Ground-state bootstrap of three planar rotors with cosine coupling

The angles φⱼ have period 2π, and nⱼ = −i ∂/∂φⱼ has no cut-off. H = n₁² + 0.5n₂² + n₃² + V, with
  V = 2 cos 2φ₁ − 2 cos(φ₁ − φ₃) + cos(φ₁ − φ₂) + 2 cos 2φ₂ − 6 cos 2φ₃.
Bound the ground energy E₀ on both sides.

Bounds are rounded outwards (lower ones down, upper ones up). Gaps and growth factors come from the printed numbers.

The ground state is invariant under (φ₁, φ₂, φ₃) → (−φ₁, −φ₂, −φ₃) and (φ₁, φ₂, φ₃) → (φ₁ + π, φ₂ + π, φ₃ + π). For an angle θ, write i[H, θ] = 2κm with [θ, m] = i, and V′ = i[m, V]. The stationarity of m sin tθ is the recursion 2κt⟨m cos tθ m⟩ = ⟨V′ sin tθ⟩ − ½κt³⟨cos tθ⟩. For instance, at t = 1:
  θ = 2φ₁: κ = 4, m = 0.5n₁, V′ = −2 sin 2φ₁ + sin(φ₁ − φ₃) − 0.5 sin(φ₁ − φ₂)
    ⟨m cos θ m⟩ = (−4 − 8⟨cos 2φ₁⟩ − ⟨cos(φ₁ + φ₂)⟩ + 2⟨cos(φ₁ + φ₃)⟩ + 4⟨cos 4φ₁⟩ − 2⟨cos(3φ₁ − φ₃)⟩ + ⟨cos(3φ₁ − φ₂)⟩)/32
  θ = φ₁ − φ₃: κ = 2, m = 0.5n₁ − 0.5n₃, V′ = −2 sin 2φ₁ + 2 sin(φ₁ − φ₃) − 0.5 sin(φ₁ − φ₂) − 6 sin 2φ₃
    ⟨m cos θ m⟩ = (4 + 8⟨cos(φ₁ + φ₃)⟩ − 4⟨cos(φ₁ − φ₃)⟩ − ⟨cos(φ₂ − φ₃)⟩ + 4⟨cos(3φ₁ − φ₃)⟩ − 4⟨cos(2φ₁ − 2φ₃)⟩ + ⟨cos(2φ₁ − φ₂ − φ₃)⟩ − 12⟨cos(φ₁ − 3φ₃)⟩)/16
  θ = φ₁ − φ₂: κ = 1.5, m = (2n₁ − n₂)/3, V′ = (−8 sin 2φ₁ + 4 sin(φ₁ − φ₃) − 3 sin(φ₁ − φ₂) + 4 sin 2φ₂)/3
    ⟨m cos θ m⟩ = (−6 − 24⟨cos(φ₁ + φ₂)⟩ − 9⟨cos(φ₁ − φ₂)⟩ + 8⟨cos(φ₂ − φ₃)⟩ + 16⟨cos(3φ₁ − φ₂)⟩ − 8⟨cos(2φ₁ − φ₂ − φ₃)⟩ + 6⟨cos(2φ₁ − 2φ₂)⟩ + 8⟨cos(φ₁ − 3φ₂)⟩)/36

For a real periodic F, H is the local energy ε = (H exp F)/exp F plus a positive form in the operators ∂ⱼ − ∂ⱼF. Take
  F = −0.3 cos 2φ₁ + 0.3 cos(φ₁ − φ₃) − 0.2 cos(φ₁ − φ₂) − 0.6 cos 2φ₂ + 0.7 cos 2φ₃
  ∂₁F = 0.6 sin 2φ₁ − 0.3 sin(φ₁ − φ₃) + 0.2 sin(φ₁ − φ₂)
  ∂₂F = −0.2 sin(φ₁ − φ₂) + 1.2 sin 2φ₂
  ∂₃F = 0.3 sin(φ₁ − φ₃) − 1.4 sin 2φ₃
  ε = −1.64 + 0.8 cos 2φ₁ − 0.24 cos(φ₁ + φ₂) − 0.24 cos(φ₁ + φ₃) − 1.4 cos(φ₁ − φ₃) + 0.7 cos(φ₁ − φ₂) + 0.8 cos 2φ₂ + 0.06 cos(φ₂ − φ₃) − 3.2 cos 2φ₃ + 0.18 cos 4φ₁ − 0.18 cos(3φ₁ − φ₃) + 0.12 cos(3φ₁ − φ₂) + 0.09 cos(2φ₁ − 2φ₃) − 0.06 cos(2φ₁ − φ₂ − φ₃) + 0.03 cos(2φ₁ − 2φ₂) + 0.42 cos(φ₁ − 3φ₃) + 0.12 cos(φ₁ − 3φ₂) + 0.36 cos 4φ₂ + 0.98 cos 4φ₃
A sum of squares proves ε ≥ −6.3, so E₀ ≥ −6.3.

At level L, an operator O combines products of up to L of V's exponentials, and of up to L − 1 with one nⱼ. Every state has ⟨O†O⟩ ≥ 0, and the ground state is stationary and has ⟨O†[H, O]⟩ ≥ 0 too. The least and greatest ⟨H⟩ that they allow bound E₀, by exactly checked semidefinite duals. The gap is from the lower bound to the best trial energy, relative to the energy gained from V, −E₀ ≈ 4.98.

L | operators | lower, from ⟨O†O⟩ alone | lower | upper | gap | seconds
1 | 14 | −5.96 | −5.71 | none | 0.15 | 0.1
2 | 86 | −5.063 | −5.007 | −2.47 | 0.0052 | 33

Trial states give E₀ ≤ −4.927 (a product state) and E₀ ≤ −4.981 (all |nⱼ| ≤ 9). With constraints left out at level 2:

restriction | lower | distance from the best trial energy grows by
no exponential multiplies an nⱼ | −5.15 | ×6.5
no new operator uses φ₁ − φ₃ | −5.056 | ×2.9
no new operator uses 2φ₃ | −5.21 | ×8.8

The constraints bound other means too. The last two columns are uncertified.

mean of | certified at level 2, with ⟨H⟩ ≤ the trial energy | an optimum of ⟨O†O⟩ ≥ 0 at level 1 | product state
cos(φ₁ − φ₂) | [−0.75, −0.62] | −0.74 | −0.70
cos(φ₁ − φ₃) | [0.298, 0.372] | 0.41 | 0.32
cos 2φ₁ | [−0.433, −0.346] | −0.41 | −0.41
cos 2φ₂ | [−0.673, −0.607] | −0.67 | −0.66

Second-order perturbation theory gives −7.33, which is provably too low. The harmonic approximation min V + ½Σω, with min V ≈ −11.302 and ω ≈ 2.96, 4.22, 6.97, gives −4.227, which is provably too high.